The magnetization curve of the spin-1 Heisenberg J₁–J₂ chain

Each site n ∈ ℤ has a spin Sₙ of length 1 (ħ = 1), and

H = H₀ − h Sᶻ_total, with H₀ = Σₙ [Sₙ·Sₙ₊₁ + 2 Sₙ·Sₙ₊₂].

Bound M, the ground state's Sᶻ per site, for h ≥ 0.

Bounds on energies, M and h are rounded outwards (lower ones down, upper ones up). Widths come from the printed bounds.

Let e(h) be the ground-state energy per site. At h = 7, the translates of

K = 0.22 S₁·S₂ + 0.28 S₂·S₃ + 0.28 S₃·S₄ + 0.22 S₄·S₅ + S₁·S₃ + S₃·S₅ − 1.42 Sᶻ₁ − 0.38 Sᶻ₂ − 3.4 Sᶻ₃ − 0.38 Sᶻ₄ − 1.42 Sᶻ₅

add up to H. The lowest sectors of K begin at −4.893 for total Sᶻ = 1 (45 states), −4.932 for 2 (30), −4.967 for 3 (15) and −4.938 for 4 (5). So e(7) ≥ −4.967.

Below, L ≤ e comes in the same way from clusters of up to seven spins, with optimized weights. These are separate certificates, which are not printed, and L(7) = −4.833 improves on the bound from K. A matrix-product state with ⟨H₀⟩ ≤ ε and magnetization m (both rounded safely) gives e ≤ U = ε − hm, rounded up. Reversing all spins shows that M ≥ 0 for h > 0. A ground state at h is a trial state at h′, so (h′ − h)M ≤ U(h) − L(h′), and the best h′ on each side gives the last column. A cluster certificate proves M = 1 for h > 10.126.

h | ε | m | U | L | proved M
0 | −2.8455 | 0 | −2.8455 | −3.025 | within ±0.15
1 | −2.8325 | 0.0132 | −2.8457 | −3.059 | 0 to 0.23
2 | −2.6697 | 0.1261 | −2.9219 | −3.145 | 0 to 0.32
3 | −2.4476 | 0.215 | −3.0926 | −3.299 | 0.02 to 0.39
4 | −2.1294 | 0.3058 | −3.3526 | −3.545 | 0.10 to 0.49
5 | −1.6982 | 0.4016 | −3.7062 | −3.863 | 0.20 to 0.57
6 | −1.1434 | 0.5024 | −4.1578 | −4.315 | 0.30 to 0.66
7 | −0.4737 | 0.6054 | −4.7115 | −4.833 | 0.42 to 0.75
8 | 0.2802 | 0.706 | −5.3678 | −5.469 | 0.53 to 0.83
9 | 1.1708 | 0.8106 | −6.1246 | −6.207 | 0.65 to 0.90
10 | 2.5932 | 0.9596 | −7.0028 | −7.018 | 0.79 to 0.998
11 | 3 | 1 | −8 | −8 | 1

The trial magnetization rises at every step of this grid until it saturates.

At h = 5, the rows 3 and 7 give (−3.299 + 3.7062)/2 ≤ M ≤ (−3.7062 + 4.833)/2. That interval depends on the cluster as follows. The row S₁…S₅ beats the −4.967 of K on the same cluster, because K has simple weights in place of the optimal ones.

cluster | L(3) | L(7) | M(5) | width, as a part of saturation | time
S₁S₂S₃ | −4.051 | −5.297 | 0 to 0.80 | 80% | 0.05 s
S₁…S₄ | −4.00001 | −5.284 | 0 to 0.79 | 79% | 0.1 s
S₁…S₅ | −3.414 | −4.933 | 0.14 to 0.62 | 48% | 0.3 s
S₁…S₆ | −3.396 | −4.913 | 0.15 to 0.61 | 46% | 0.6 s
up to 7 spins | −3.299 | −4.833 | 0.20 to 0.57 | 37% | 2 s

The rounded table can't prove an exactly flat plateau, but it limits how wide one can be. A state of magnetization M has ⟨H₀⟩ ≥ L + hM for every row of the first table. To be a ground state it must lie at or below every trial energy, which is possible only between the fields listed here for chosen values of M.

M | ⟨H₀⟩ ≥ | lowest h | highest h
0 | −3.025 | 0 | (−2.4476 + 3.025)/0.215 ≤ 2.69
1/2 | −1.315 | (−1.315 + 2.1294)/(0.5 − 0.3058) ≥ 4.19 | (0.2802 + 1.315)/(0.706 − 0.5) ≤ 7.75